Bose–Bose mixture on the Shastry–Sutherland lattice at filling 1/4 + 1/4

Each site of the infinite Shastry–Sutherland lattice (a square lattice with orthogonal diagonals in every second square) holds any number of bosons a and b, with n = n_a + n_b. A site has 4 square bonds and 1 diagonal bond.
H = −Σ_square K_ij − Σ_diagonal K_ij + Σ u_i, with K_ij = a_i†a_j + b_i†b_j + h.c. and u = 5n_a(n_a − 1) + 5n_b(n_b − 1) − 5n_a n_b.
Bound e, the lowest energy per site at mean density ⟨n_a⟩ = 1/4 and ⟨n_b⟩ = 1/4.

Bounds and percentage ranges are rounded outwards (lower ends down, upper ends up). Gaps and other percentages come from the printed numbers.

Anderson's bound writes H as a sum of overlapping cluster Hamiltonians h, each at least its lowest level. A chemical potential handles the density: replacing u by v = u + 6.4n shifts e by 3.2. Each h conserves N = Σ n, so small N can be diagonalized (levels at or near the minimum are rounded down, to certified floors). For the tail of large N, h is bounded by a sum of one-site floors, since ±K_ij ≤ n_i + n_j, and minimizing over the composition gives u ≥ (5/4)n² − 5n.
A square bond has h = −K₁₂ + 0.2(v₁ + v₂). On |a, b⟩, |ab, 0⟩ (symmetrized) it is [2.56, −2; −2, 1.56]. For N = 0…5 the lowest levels, with their (N_a, N_b), are 0, 0.28 (1, 0), −0.0016 (1, 1), 0.55 (2, 1), 0.596 (2, 2), 1.633 (3, 2). For whole n the floor is 0.25n² − 0.72n ≥ 0.6n − 1.71 on each end, so h ≥ 0.6N − 3.42, which is at least 0.18 from N = 6 on.
A diagonal bond has the same h as a square bond.
So e ≥ −3.2 + 2 × (−0.0016) + 1/2 × (−0.0016) ≥ −3.204.

Trial states bound e from above. The best Gutzwiller product of one-site states that was found has probabilities P(0), P(1), … ≈ 0.616, 0.278, 0.095, 0.010, 0.001, <0.001, … with |⟨a⟩| = 0.47 and |⟨b⟩| = 0.47. From its unrounded amplitudes, on-site energy −0.347 and hopping −2.246 give e ≤ −2.593. Products of clusters of 2 sites, holding all the diagonal bonds, give −2.600. Those of 3 sites, holding 1/3 of the square bonds and 2/3 of the diagonal bonds, give −2.610.

In the table, a cluster's bonds first have equal weights within a class, each with its share of its ends. Then each u, n_a, n_b and bond gets its own weight. The chemical potential is optimized for every entry. Sectors up to the listed N (lower for a row's smaller clusters) are certified one by one, on symmetric states, which hold the lowest level by Perron–Frobenius. Gaps from the reweighted bounds to −2.610 are relative to T = 2.24, the size of the hopping energy in the cluster product.
clusters | sites | N ≤ | states in the largest sector | e ≥ (equal) | e ≥ (reweighted) | gap | seconds
bonds | 2, 2 | 18 | 50 | −3.202 | −3.202 | 26% | 1
pairs of adjacent bonds of one class + diagonal bonds | 3, 2 | 12 | 400 | −3.099 | −3.044 | 19% | 2
triangles | 3 | 10 | 225 | −3.020 | −3.018 | 18% | 0.7
4-rings + diagonal bonds | 4, 2 | 15 | 2600 | −3.038 | −2.963 | 16% | 8
two triangles on one bond | 4 | 15 | 5200 | −2.922 | −2.919 | 14% | 10

For the two triangles on one bond, leaving the weights of n or of u unoptimized gives −2.922 or −2.921. With all weights free, also making equivalent sites agree on every P(n) up to n = 4 adds nothing visible. At the reweighted optimum (−2.919) the 4-site cluster has N = 2, and P(n) ≈ 0.608, 0.284, 0.108, <0.001, … on a site of degree 3, against 0.617, 0.276, 0.096, 0.010, 0.001, <0.001, … in the cluster product. Thus −2.919 ≤ e ≤ −2.610, and the Gutzwiller bound is too high by 0.75% to 15% of T.

With the hopping scaled by s, using reweighted triangles:
s | e ≥ | Gutzwiller e ≤
1/4 | −1.426 | −1.249
1/2 | −1.876 | −1.552
3/4 | −2.429 | −2.046
5/4 | −3.622 | −3.164
3/2 | −4.233 | −3.749
2 | −5.466 | −4.943
As e is concave in s, the true hopping energy at s = 1 is at least (−5.466 + 2.61)/1 = −2.856 and at most (−2.61 + 1.426)/0.75 < −1.578.